Bounds on the magnetization curve of the mixed-spin (1, 1/2) Heisenberg antiferromagnet on a 2/7-depleted body-centred cubic lattice, J = (1, 1/2, 1/3, 1)

Spins 1 (A and C sites) and 1/2 (B sites) sit on an infinite body-centred cubic lattice with 2/7 of its sites removed. Its 3D cell has five sites (A1, A2, B1, B2, C), and C(1,0,0) is C shifted by (1,0,0) cells. Each cell's 14 bonds form four symmetry classes:
class 1, J₁ = 1: A1–C, A1–C(1,0,0), A2–C(0,0,1), A2–C(1,0,1) (making one-dimensional strands)
class 2, J₂ = 1/2: A1–B2, A1–B2(1,0,0), A2–B1, A2–B1(1,0,0) (making chains)
class 3, J₃ = 1/3: A1–B1, A1–B1(1,0,0), A2–B2, A2–B2(1,0,0) (making chains)
class 4, J₄ = 1: B1–B2(0,1,0), B1–B2(−1,1,0) (making chains)
H = Σ J Sᵢ·Sⱼ − h Σ Sᶻᵢ counts each bond once, with ħ = 1. Bound the ground-state energy per site e at every h ≥ 0, and the field h* at which all spins become polarized.

Decimal bounds and ranges are rounded outwards (lower ends down, upper ends up). Gaps and the trial energy's size come from the rounded bounds.

Let c₁, c₂, c₃, c₄ be the mean of ⟨S·S⟩ over each class, and m that of ⟨Sᶻ⟩, which by site letter is m = (2/5)m(A) + (2/5)m(B) + (1/5)m(C). Then e = (4/5)c₁ + (2/5)c₂ + (4/15)c₃ + (2/5)c₄ − hm. A piece with total spin T has Tᶻ ≤ T, so any rising line under its levels, plotted against T, is an operator inequality in Tᶻ. Averaged over the piece's symmetry copies, it holds for these means in any state. S₁, S₂, … are a piece's spins as listed, and a sum of spins shares its letter with its quantum number.

The bond A1–C has levels −2, −1, 1 at T = 0, 1, 2, so c₁ ≥ max[−2, m(A) + m(C) − 2, 2m(A) + 2m(C) − 3].
The bond B2–A1 has levels −1, 1/2 at T = 1/2, 3/2, so c₂ ≥ max[−1, (3/2)m(A) + (3/2)m(B) − 7/4].
The bond B1–A1 likewise gives c₃ ≥ max[−1, (3/2)m(A) + (3/2)m(B) − 7/4].
The bond B1–B2(0,1,0) has levels −3/4, 1/4 at T = 0, 1, so c₄ ≥ max[−3/4, 2m(B) − 3/4].
(a) On the square {A1, A2(0,0,−1), C, C(1,0,0)} (opposite corners first), K = S₁+S₂, L = S₃+S₄ and T = K+L give K·L = (1/2)T(T+1) − (1/2)L(L+1) − (1/2)K(K+1). Its lowest level for each T is −6, −5, −3, 0, 4 at T = 0, 1, 2, 3, 4, and Tᶻ averages to 2m(A) + 2m(C). So
  4c₁ ≥ max[−6, 2m(A) + 2m(C) − 6, 4m(A) + 4m(C) − 7, 6m(A) + 6m(C) − 9, 8m(A) + 8m(C) − 12].
(b) On the six-arm star {B1, B2(0,1,0), B2(−1,1,0), A1, A2, A1(−1,0,0), A2(−1,0,0)}, K = S₂+…+S₇ and T = S₁+K give S₁·K = (1/2)T(T+1) − (1/2)K(K+1) − 3/8. Its lowest level for each T is −1, −3/2, −2, −5/2, −3, 5/2 at T = 1/2, 3/2, 5/2, 7/2, 9/2, 11/2, and Tᶻ averages to 4m(A) + 3m(B). So
  2c₂ + 2c₃ + 2c₄ ≥ max[−3, 22m(A) + (33/2)m(B) − 111/4].
(c) On the four-arm star {C, A1, A1(−1,0,0), A2(0,0,−1), A2(−1,0,−1)}, K = S₂+S₃+S₄+S₅ and T = S₁+K give S₁·K = (1/2)T(T+1) − (1/2)K(K+1) − 1. Its lowest level for each T is −2, −3, −4, −5, −1, 4 at T = 0, 1, 2, 3, 4, 5, and Tᶻ averages to 4m(A) + m(C). So
  4c₁ ≥ max[−5, 16m(A) + 4m(C) − 17, 20m(A) + 5m(C) − 21].
(d) On the square {B2, B2(1,0,0), B1(1,−1,0), A1} (opposite corners first), K = S₁+S₂, L = S₃+S₄ and T = K+L give K·L = (1/2)T(T+1) − (1/2)L(L+1) − (1/2)K(K+1). Its lowest level for each T is −5/2, −1, 3/2 at T = 1/2, 3/2, 5/2, and Tᶻ averages to m(A) + 3m(B). So
  2c₂ + 2c₄ ≥ max[−5/2, (3/2)m(A) + (9/2)m(B) − 13/4, (5/2)m(A) + (15/2)m(B) − 19/4].

Minimizing e under these, with c₁ ≤ 1, c₂ ≤ 1/2, c₃ ≤ 1/2, c₄ ≤ 1/4, |m(A)| ≤ 1, |m(B)| ≤ 1/2 and |m(C)| ≤ 1, gives a broken line:
h | optimal c₁, c₂, c₃, c₄ | optimal m(A), m(B), m(C) | e ≥
0 to 3/4 | −5/4, −1/2, −1/4, −3/4 | 5/6, −1/9, −1/3 | −47/30 − (2/9)h
3/4 to 2 | −5/4, −1/4, −1/2, −3/4 | 5/6, 0, −1/3 | −23/15 − (4/15)h
2 to 4 | −5/4, −3/4, −1, 1/4 | 0, 1/2, 1/2 | −22/15 − (3/10)h
4 to 14/3 | −3/4, −1/4, −1/4, −1/4 | 3/4, 1/4, 1/4 | −13/15 − (9/20)h
14/3 to 19/4 | −3/4, 0, 0, −1/12 | 5/6, 1/3, 1/6 | −19/30 − (1/2)h
19/4 to 81/14 | −3/4, 7/24, 1/4, 1/4 | 5/6, 1/2, 1/6 | −19/60 − (17/30)h
81/14 to 189/32 | −1/4, 13/36, 1/3, 1/4 | 8/9, 1/2, 4/9 | 2/15 − (29/45)h
189/32 to 89/12 | 0, 3/8, 7/20, 1/4 | 9/10, 1/2, 3/5 | 103/300 − (17/25)h
above 89/12 | 1, 1/2, 1/2, 1/4 | 1, 1/2, 1 | 37/30 − (4/5)h
As e is concave in h, and its slope is at least −4/5, only the corners need proof, each by a positive combination of the inequalities. For example:
  h = 0: e = (4/15)(c₂ + c₃ + c₄) + (4/5)c₁ + (2/15)(c₂ + c₄) ≥ −2/5 − 1 − 1/6 = −47/30
  h = 14/3: e = (1/15)(2c₂ − 3m(A) − 3m(B)) + (2/15)(2c₃ − 3m(A) − 3m(B)) + (2/15)(c₄ − 2m(B)) + (8/15)(c₁ − m(A) − m(C)) + (2/15)(2c₁ − 3m(A) − 3m(C)) + (1/15)(4c₂ + 4c₄ − 5m(A) − 15m(B)) ≥ −7/30 − 7/15 − 1/10 − 14/15 − 3/5 − 19/30 = −89/30
  h = 89/12: e = (16/15)(−m(B)) + (29/45)(c₁ − 2m(A) − 2m(C)) + (2/15)(2c₃ − 3m(A) − 3m(B)) + (7/180)(4c₁ − 20m(A) − 5m(C)) + (1/10)(4c₂ + 4c₄ − 5m(A) − 15m(B)) ≥ −8/15 − 29/15 − 7/15 − 49/60 − 19/20 = −47/10

Trial states give upper bounds. In the cone state the spins have azimuth 0° at A1, 0° at A2, 180° at B1, 180° at B2, 180° at C, advancing by 0°, 180° and 0° per cell along the axes, and one polar angle θ. So e ≤ −(37/30) sin²θ + (37/30) cos²θ − (4/5)h cos θ, which is least at cos θ = (6/37)h, up to 1.
State 1 has all spins up: c₁ = 1, c₂ = 1/2, c₃ = 1/2, c₄ = 1/4 and m = 4/5, so e ≤ 37/30 − (4/5)h.

The pieces are added one at a time below. Gaps are relative to 1.233, the size of the trial energy at h = 0. The last column is what the inequalities allow once e is at most the trial energy, before that is rounded.
h | e ≥ from bonds | with (a) | with (b) | with (c) | with (d) | e ≤ | gap | m over its saturated value
0 | −2.567 | −2.167 | −1.834 | −1.634 | −1.567 | −1.233 (cone) | 27% | ≤ 0.45
2 | −2.767 | −2.367 | −2.117 | −2.117 | −2.067 | −1.492 (cone) | 47% | ≤ 0.69
4 | −2.967 | −2.767 | −2.750 | −2.750 | −2.667 | −2.271 (cone) | 32% | 0.22 to 0.89
6 | −3.967 | −3.767 | −3.767 | −3.747 | −3.737 | −3.568 (cone) | 14% | 0.56 to 1.00

Above h = 89/12 the lower bound equals the polarized state's energy, so h* ≤ 89/12. The cone is lower than that state up to h = 37/6. Small tilts εu, with u = −2, −2, 1, 1, 3 on A1, A2, B1, B2, C and reversed with each step along the second axis, do better. As Σ(uᵢ − uⱼ)² is 100, 36, 36 and 8 by class, they change a cell's energy by ε²/2 times hΣSᵢuᵢ² − ΣJSᵢSⱼ(uᵢ − uⱼ)² = 18h − 117, which is negative for h < 13/2. So 6.500 ≤ h* ≤ 7.417.